Casimir inequalities for a spin-(3/2, ½) Heisenberg strip with two sites, one hexagon and two heptagons per cell

Each cell n ∈ ℤ has spins aₙ and bₙ of lengths 3/2 and ½ (ħ = 1), and

H = Σₙ [aₙ·bₙ₊₁ + bₙ·aₙ₊₂ + aₙ·aₙ₊₂].

Bound the ground-state energy per cell, e, in exact rationals by adding angular momenta.

Bounds are rounded outwards (lower ones down, upper ones up), but a fraction's decimal after ≈ is rounded to the nearest. The gap and percentages come from the printed bounds, and the one after “at most” is rounded up.

Averaged over n, let x = ⟨aₙ·bₙ₊₁ + bₙ·aₙ₊₂⟩/2 and y = ⟨aₙ·aₙ₊₂⟩, so that e = 2x + y. A block here is two groups of spins, with one coupling inside each and one between them. The pairs in a group of total length A add up to [A(A + 1) − Σs(s + 1)]/2, and groups of lengths A ≥ B have a scalar product in [−B(A + 1), AB]. A block's lowest level, averaged over its images under the lattice's symmetries, is a linear inequality on the means, and a linear program combines these.

Single bonds give x ≥ −5/4 and y ≥ −15/4, so e ≥ −5/2 − 15/4 = −25/4 = −6.25.

Blocks of three spins:
- b₂·(a₁ + a₄) ≥ −½×(3 + 1), so x ≥ −1 (the last optimum had −5/4).
- a₃·(a₁ + a₅) ≥ −3/2×(3 + 1), so y ≥ −3 (was −15/4).
Then e = 2x + y ≥ −2 − 3 = −5. An optimal point is x = −1, y = −3.

Blocks of four spins:
- a₃·(a₁ + b₁ + a₅) ≥ −3/2×(7/2 + 1), so x + 2y ≥ −27/4 (was −7).
Then e = (3/2)x + (1/2)(x + 2y) ≥ −3/2 − 27/8 = −39/8 = −4.875. An optimal point is x = −1, y = −23/8.

Blocks of five spins:
- a₃·(a₁ + b₁ + b₄ + a₅) ≥ −3/2×(4 + 1), so x + y ≥ −15/4 (was −31/8).
Then e = x + (x + y) ≥ −1 − 15/4 = −19/4 = −4.75. An optimal point is x = −1, y = −11/4. Such blocks of six gain nothing in x and y alone.

Bring in the uncoupled p = ⟨aₙ·bₙ + bₙ·aₙ₊₁⟩/2, q = ⟨aₙ·bₙ₊₂ + bₙ·aₙ₊₃⟩/2, r = ⟨aₙ·aₙ₊₃⟩ and t = ⟨aₙ·bₙ₊₃ + bₙ·aₙ₊₄⟩/2, which must cancel in the end:
- With b₁ + a₃ of length 1 or 2, (a₁ + a₅)·(b₁ + a₃) + 2 b₁·a₃ is at least −4 − 5/2 = −13/2 or −8 + 3/2 = −13/2, so 2x + 2y + p + t ≥ −13/2.
- With a₁ + a₄ of length 0, 1, 2 or 3, 6 b₂·(a₁ + a₄) + a₁·a₄ is at least 0 − 15/4 = −15/4, −6 − 11/4 = −35/4, −9 − 3/4 = −39/4 or −12 + 9/4 = −39/4, so 12x + r ≥ −39/4.
- With a₁ + a₃ of length 0, 1, 2 or 3, −2 b₃·(a₁ + a₃) + a₁·a₃ is at least 0 − 15/4 = −15/4, −1 − 11/4 = −15/4, −2 − 3/4 = −11/4 or −3 + 9/4 = −3/4, so y − 2p − 2q ≥ −15/4.
- With b₁ + a₄ of length 1 or 2, −4 a₁·(b₁ + a₄) + 3 b₁·a₄ is at least −6 − 15/4 = −39/4 or −12 + 9/4 = −39/4, so −4p + 3q − 4r ≥ −39/4.
- With a₄ + b₄ of length 1 or 2, −4 a₁·(a₄ + b₄) + 3 a₄·b₄ is at least −6 − 15/4 = −39/4 or −12 + 9/4 = −39/4, so 3p − 4r − 4t ≥ −39/4.
Then e = (170/189)(x + y) + (8/189)(2x + 2y + p + t) + (16/189)(12x + r) + (1/63)(y − 2p − 2q) + (2/189)(−4p + 3q − 4r) + (2/189)(3p − 4r − 4t) ≥ −425/126 − 52/189 − 52/63 − 5/84 − 13/126 − 13/126 = −3583/756 ≈ −4.7394.

All two-group blocks of up to six among nine consecutive spins (ordered a₁, b₁, a₂, …), with 12 unknowns, give e ≥ −4.5149 from 12 inequalities, a separate certificate that is not printed. The uncoupled p, q, r and t were picked with hindsight, by trying subsets of the means in this program's certificate.

From above, take products of blocks in which two groups at full length are coupled to their least total spin. The projection theorem gives the moments, and a bond between blocks has their product. Periods of 1, 2, 3 and 4 cells were searched.
- Single spins, repeated every four cells: point a₁, b₁, a₂, b₄ up and b₂, a₃, b₃, a₄ down. Then x = (−6×3/4 + 2×3/4)/8 = −3/8 and y = −9/4, so e ≤ −3.
- Pairs, repeated every four cells: couple a₄ with b₂ to total spin 1, pointing down, so that ⟨b₂·a₄⟩ = −5/4, ⟨aᶻ₄⟩ = −5/4 and ⟨bᶻ₂⟩ = 1/4; likewise a₆ with b₄, pointing up; point a₁, b₁ up and a₃, b₃ down. Then x = (2×3/8 − 2×5/8 − 2×3/4 − 2×5/4)/8 = −9/16 and y = (−2×9/4 − 2×25/16)/4 = −61/32, so e ≤ −97/32 ≈ −3.0313.
- Up to five spins, repeated every four cells: couple a₁ + a₄ (spin 3) with b₂ + b₅ (spin 1) to total spin 2, pointing up, so that, for example, ⟨a₁·b₂⟩ = −1, ⟨aᶻ₁⟩ = 4/3 and ⟨bᶻ₂⟩ = −1/3; likewise a₃ + a₆ with b₄ + b₇, pointing down. Then x = (−6×1 + 2×4/9)/8 = −23/36 and y = −16/9, so e ≤ −55/18 ≈ −3.0556.

Numerically, locally translation-invariant density matrices on 8 spins certify e ≥ −4.774 (2 s for the best cluster tried), and a matrix-product state of bond dimension 32 certifies e ≤ −4.013 (2 s). The gap between the rational bounds −4.5149 (from all two-group blocks) and −55/18 is 1.46, about 36% of |e| ≈ 4.013. By the numerical bounds, the rational lower bound's own error is at most 35% of that gap.

The matrix-product state has x = −0.722, y = −2.569, p = 0.476, q = −0.366, r = 0.329 and t = 0.522 (uncertified). Its excess over −3583/756, which includes its own error, is the sum of each inequality's slack times its multiplier:

inequality | slack | multiplier | product
x + y ≥ −15/4 | 0.459 | 170/189 | 0.413
2x + 2y + p + t ≥ −13/2 | 0.916 | 8/189 | 0.039
12x + r ≥ −39/4 | 1.415 | 16/189 | 0.120
y − 2p − 2q ≥ −15/4 | 0.961 | 1/63 | 0.015
−4p + 3q − 4r ≥ −39/4 | 5.432 | 2/189 | 0.057
3p − 4r − 4t ≥ −39/4 | 7.774 | 2/189 | 0.082

These products, from the rounded means, add up to 0.726.

With coupling J on the y bonds, e = 2x + Jy. Leaving out the uncoupled pairs, the inequalities above give:

J | optimal x, y | e ≥
0 to 2 | −1, −11/4 | −2 − (11/4)J
2 to 4 | −3/4, −3 | −3/2 − 3J